Closed-walk bounds for the Kitaev model on a three-coordinated cubic net, K = (2, 1)

Spins 1/2, with their three Pauli matrices Γ, sit on an infinite three-coordinated cubic net. Its 3D cell has twelve sites (A1 to A12), and A12(0,0,1) is A12 shifted by (0,0,1) cells. Each cell's 18 bonds form two symmetry classes:
class 1, K₁ = 2: A1–A4, A2–A12(0,0,1), A3–A10(0,−1,0), A5–A9(−1,−1,0), A6–A7, A8–A11(1,0,1) (making dimers)
class 2, K₂ = 1: A1–A2, A1–A3, A2–A5, A3–A5, A4–A6, A4–A8, A6–A9, A7–A10, A7–A12, A8–A9, A10–A11, A11–A12 (making squares)
A site uses a different Γ for each of its bonds in H = Σ K ΓᵢΓⱼ. Bound the ground-state energy per site, e, without assuming a flux sector.

Bounds are rounded outwards (lower ones down, upper ones up). Gaps come from the printed bounds.

Kitaev's mapping turns H into free Majorana fermions with conserved bond signs uᵢⱼ = −uⱼᵢ = ±1. For the best signs, e = −⟨|ε|⟩/2, averaged over the eigenvalues ε of Mᵢⱼ = iKuᵢⱼ. Row sums show |ε| ≤ 4. The moments μₙ = ⟨εⁿ⟩ count closed walks, and odd loops cancel against their reverses. Let w₁ be the mean product of iu around these loops, from −1 (π flux) to 1:
w₁: A1–A2–A5–A3, three squares a cell
With ΣK² = 6 at A1,
  μ₂ = 6
  μ₄ = 54 + 2w₁
  μ₆ = 564 + 60w₁
  μ₈ = 6344 + 1208w₁

Cauchy–Schwarz gives e ≥ −√μ₂/2 ≥ −1.2248. An even polynomial that touches t = |ε| from above at 2 and 3 uses more:
  1116 + 583t² − 32t⁴ + t⁶ − 1500t = (t − 2)²(t − 3)²(31 + 10t + t²) ≥ 0.
Averaging gives 1500⟨|ε|⟩ ≤ 3450 − 4w₁, which is at most 3454, at w₁ = −1. So e ≥ −1727/1500 > −1.1514.

For a trial sector, take u = 1 along each bond as listed, but −1 on A8–A11(1,0,1), A1–A3 and A6–A9, repeated in every cell. Then w₁ = −1, and this sector has μ₄ = 52 and μ₆ = 504. Hölder's inequality gives e ≤ −√(μ₂³/μ₄)/2 ≤ −1.0190, and polynomials under |ε| of degree 8, 12, 16, 20 and 32 give −1.0920, −1.1198, −1.1270, −1.1294 and −1.1313. An uncertified band sum is −1.1315.

Any even polynomial above |ε| on [0, 4] bounds e from below once every loop is given its worst flux. A linear program picks one of each degree, and Sturm's theorem checks it. The last two columns describe the uncertified optimum, and like the gap they use the loop relations.
degree | loop types | e ≥ | with loop relations | relative gap to −1.1313 | touches at t | w₁
2 | 0 | −1.2248 | −1.2248 | 8.3% | 2.4 | –
4 | 1 | −1.1801 | −1.1801 | 4.3% | 2.1, 4.0 | −1
6 | 1 | −1.1445 | −1.1445 | 1.2% | 1.5, 3.2 | −0.56
8 | 1 | −1.1397 | −1.1397 | 0.74% | 1.3, 3.1, 4.0 | −1
10 | 2 | −1.1338 | −1.1338 | 0.22% | 1.1, 2.6, 3.4 | −0.73
12 | 3 | −1.1330 | −1.1330 | 0.15% | 1.0, 2.4, 3.3, 4.0 | −1
14 | 5 | −1.1324 | −1.1324 | 0.097% | 1.0, 2.2, 3.0, 3.4 | −0.97
16 | 11 | −1.1322 | −1.1321 | 0.071% | 1.0, 2.0, 2.6, 3.3, 4.0 | −1
18 | 18 | −1.1321 | −1.1319 | 0.053% | 0.9, 1.7, 2.5, 3.3, 3.5 | −0.99
20 | 37 | −1.1321 | −1.1318 | 0.044% | 0.9, 1.5, 2.4, 3.1, 3.3, 4.0 | −0.99
The 779 loop relations at degree 20 are among the linear inequalities that follow when two loops' signs fix that of a third.

The best lower bound is the table's entry for degree 20 with loop relations, from a separate polynomial that isn't printed. So −1.1318 ≤ e ≤ −1.1313. At degree 20 with the loop relations, w₁ ≥ −0.76 would force e ≥ −1.1312, so over 88% of those squares have π flux.